The transverse-field Ising model on a 6-site fragment of the square lattice, at Γ = 2

With Pauli matrices on 6 sites, H = C − Γ Σ Xᵢ and C = Σ J ZᵢZⱼ over 6 bonds:
J = 2 on 4–5, 4–6
J = 1 on 1–2, 1–3
J = −1 on 2–4, 3–4
Bound the lowest energy E₀.

Bounds are rounded outwards (lower ones down, upper ones up), and the values g(b) are rounded down before they are summed. Errors come from the printed bounds.

C is least, −8, in 2 configurations, such as {2,3,4} down. So −8 − 6×2 = −20 ≤ E₀ ≤ −12, the energy with every X = 1. Give each site half of its bonds' energy, of size at most ½Σ|J|. Xᵢ anticommutes with that, so E₀ ≥ −5×√(2² + 1²) − √(2² + 3²) ≥ −14.786.

No off-diagonal element is positive, so E₀ ≥ min Hψ/ψ over configurations, for any ψ > 0 (Barta). Take ψ = r^(C/2) with r = 0.803. If flipping site i raises C by 2bᵢ, then Hψ/ψ = Σ g(bᵢ) with g(b) = −b/2 − 2×0.803ᵇ, which is at least −3.537 at b = 6, −2.832 at 4, −2.29 at 2, −2 at 0, −2.102 at −2, −2.811 at −4, −4.46 at −6. The worst configuration at each value of C:
C | configurations | down spins of the worst | Hψ/ψ
−8 | 2 | {2,3,4} | g(6) + 5g(2) ≥ −14.987
−4 | 16 | {1,2,3,4} | g(6) + 2g(2) + 2g(0) + g(−2) ≥ −14.219
0 | 28 | {1} | 3g(2) + 3g(−2) ≥ −13.176
4 | 16 | {2,3} | g(2) + 2g(0) + 2g(−2) + g(−6) ≥ −14.954
8 | 2 | {1,2,3} | 5g(−2) + g(−6) ≥ −14.97
So Barta's bound is E₀ ≥ −14.987.

The eigenvector certifies −13.60322 ≤ E₀ ≤ −13.60321. It has mean X ≈ 0.85, and weight ≈ 0.24 on the 2 minima of C. Optimized Barta and Rayleigh bounds, with sizes counted after symmetry, and errors from that upper end relative to the 1.60321 that it gains below −12:
  log ψ ∝ C (1 parameter): −14.982 (86%) and −13.532 (4.4%)
  a weight per bond (3 parameters): −14.873 (79%) and −13.537 (4.1%)
  + ZᵢZⱼ at distance 2 (7 parameters): −13.830 (14%) and −13.5980 (0.32%)
  + all ZᵢZⱼ (8 parameters): −13.789 (12%) and −13.6005 (0.17%)
  + any function of each bᵢ (11 parameters): −13.643 (2.5%) and −13.60284 (0.023%)
Minimizing ⟨H⟩ subject only to ⟨O†O⟩ ≥ 0 needs no enumeration. It gives −13.730 (7.9%; 28 moments) with O spanned by 1 and single Paulis, −13.730 (7.9%; 39 moments) with bond ZZ too and −13.6097 (0.40%; 107 moments) with all bond strings.

The two simple lower bounds at other fields, each retuned:
Γ | anticommutation ≥ | r | Barta ≥ | E₀ ≤
0.25 | −8.17 | 0.54 | −8.38 | −8.08
1 | −10.24 | 0.706 | −10.62 | −9.38
3 | −20.06 | 0.8555 | −20.16 | −19.03
10 | −60.69 | 0.9516 | −60.71 | −60.30